How much frustration a ferromagnet on the pendant-spin prismatic pentagonal lattice survives, J = (−1, −0.25, J₃, −1, −1)

Spins 1/2 sit on the infinite prismatic pentagonal lattice with one extra site hanging from every site. Its 2D cell has six sites (A, B1, B2, C1, C2, D), and B2(−1,0) is B2 shifted by (−1,0) cells. Each cell's eight bonds form five symmetry classes:
class 1, J₁ = −1: B1–B2, B1–B2(−1,0) (making chains)
class 2, J₂ = −0.25: A–B1, A–B2(0,−1) (making three-site paths)
class 3, J₃ > 0: A–A(1,0) (making chains)
class 4, J₄ = −1: B1–C1, B2–C2 (to the pendant sites, making dimers)
class 5, J₅ = −1: A–D (to the pendant sites, making dimers)
H = Σ J Sᵢ·Sⱼ counts each bond once, with ħ = 1. Bound J₃*, the largest J₃ at which the fully polarized state is a ground state.

Bounds are rounded outwards (lower ones down, upper ones up), and a tiny safety margin can shift even round values. Gaps come from the printed bounds.

Let p₁, p₂, p₃, p₄, p₅ average the singlet projector Π = 1/4 − S·S by class. A cell's energy exceeds the polarized state's by 2p₁ + 0.5 p₂ − J₃p₃ + 2p₄ + p₅. Three spins obey aΠ₁₂ + bΠ₂₃ ≥ Π₁₃/(1/a + 1/b) for a, b > 0, like conductances in series. The path A–B2(0,−1)–B1(1,−1)–B2(1,−1)–A(1,0) spans a class-3 bond. Sharing each ferromagnetic coupling among that path's symmetry copies gives 1 to each of its two class-1 bonds and 1/4 to each of its two class-2 bonds. So J₃* ≥ 1/(2 × 1 + 2 × 4) = 1/10.

To test a magnon, tilt the spins by small angles proportional to u = 9, 1, 1, 1, 1, 9 on A, B1, B2, C1, C2, D, changing sign with each step along the first axis. A bond's Π is then proportional to (Δu)², and by class Σ(Δu)² is 4, 2 × 8² = 128, 324, 0 and 0. So J₃* ≤ (4 + 0.25 × 128)/324 = 1/9 < 0.112.

This optimized state lies below the polarized one for J₃ over its entry, by interval arithmetic.
state | J₃* ≤
one magnon, with Bloch phases (173°, 86°) per cell | 0.111
A search for compact bound states of two, three or four magnons found none that beats one magnon.

Spread the coefficients of 2p₁ + 0.5 p₂ − J₃p₃ + 2p₄ + p₅ over a cluster to make an operator W, perhaps with added terms whose weights cancel over equivalent places. If W ≥ 0, then summing its symmetry copies shows that no state lies below the polarized one, so J₃* ≥ J₃. Here are two of 38 clusters tried with tuned weights, each the best trade-off of bound and simplicity in its size range:
I, a pentagon with three of its twelve neighbours: A, B1, B2, B1(1,0), A(1,0), C2, D, D(1,0)
II, B1 with its four neighbours and seven further sites: B1, C1, A, D, B2, B2(−1,0), B1(1,0), B1(−1,0), A(1,0), A(−1,0), A(0,1), A(−1,1)
The table has the best J₃ at which a search by Newton's method certified each, to 0.001, with the number of free weights in brackets.
cluster | sites | equal weights | tuned weights | added pair terms | added four-site terms | gap relative to 0.111 | seconds
I | 8 | 0.099 | none free | none free | none free | 11% | 0.2
II | 12 | 0.088 | 0.107 (4) | 0.110 (12) | not run | 0.90% | 0.8

At J₃ = 0.1, number the sites of II from 1 to 12 and share out these weights evenly:
Π, class 1, total 2: 1.26 over 1–5, 1–6; 0.74 over 5–7, 6–8
Π, class 2, total 0.5: 0.15 over 1–3; 0.19 over 5–11, 6–12; 0.16 over 7–9, 8–10
Π, class 3, total −0.1: −0.06 over 3–9, 3–10; −0.04 over 11–12
Π, class 4, total 2: 2 over 1–2
Π, class 5, total 1: 1 over 3–4
Interval Cholesky factorization proves W ≥ 0.00068 outside the polarized multiplet, where it vanishes, so J₃* ≥ 0.1. The table's 0.107 comes from a separate certificate at that J₃, with the weights tuned to seven decimals.

The best lower bound is the table's entry for II with added pair terms, whose certificate isn't printed. So 0.110 ≤ J₃* ≤ 0.111. The two sides are only 0.001 apart.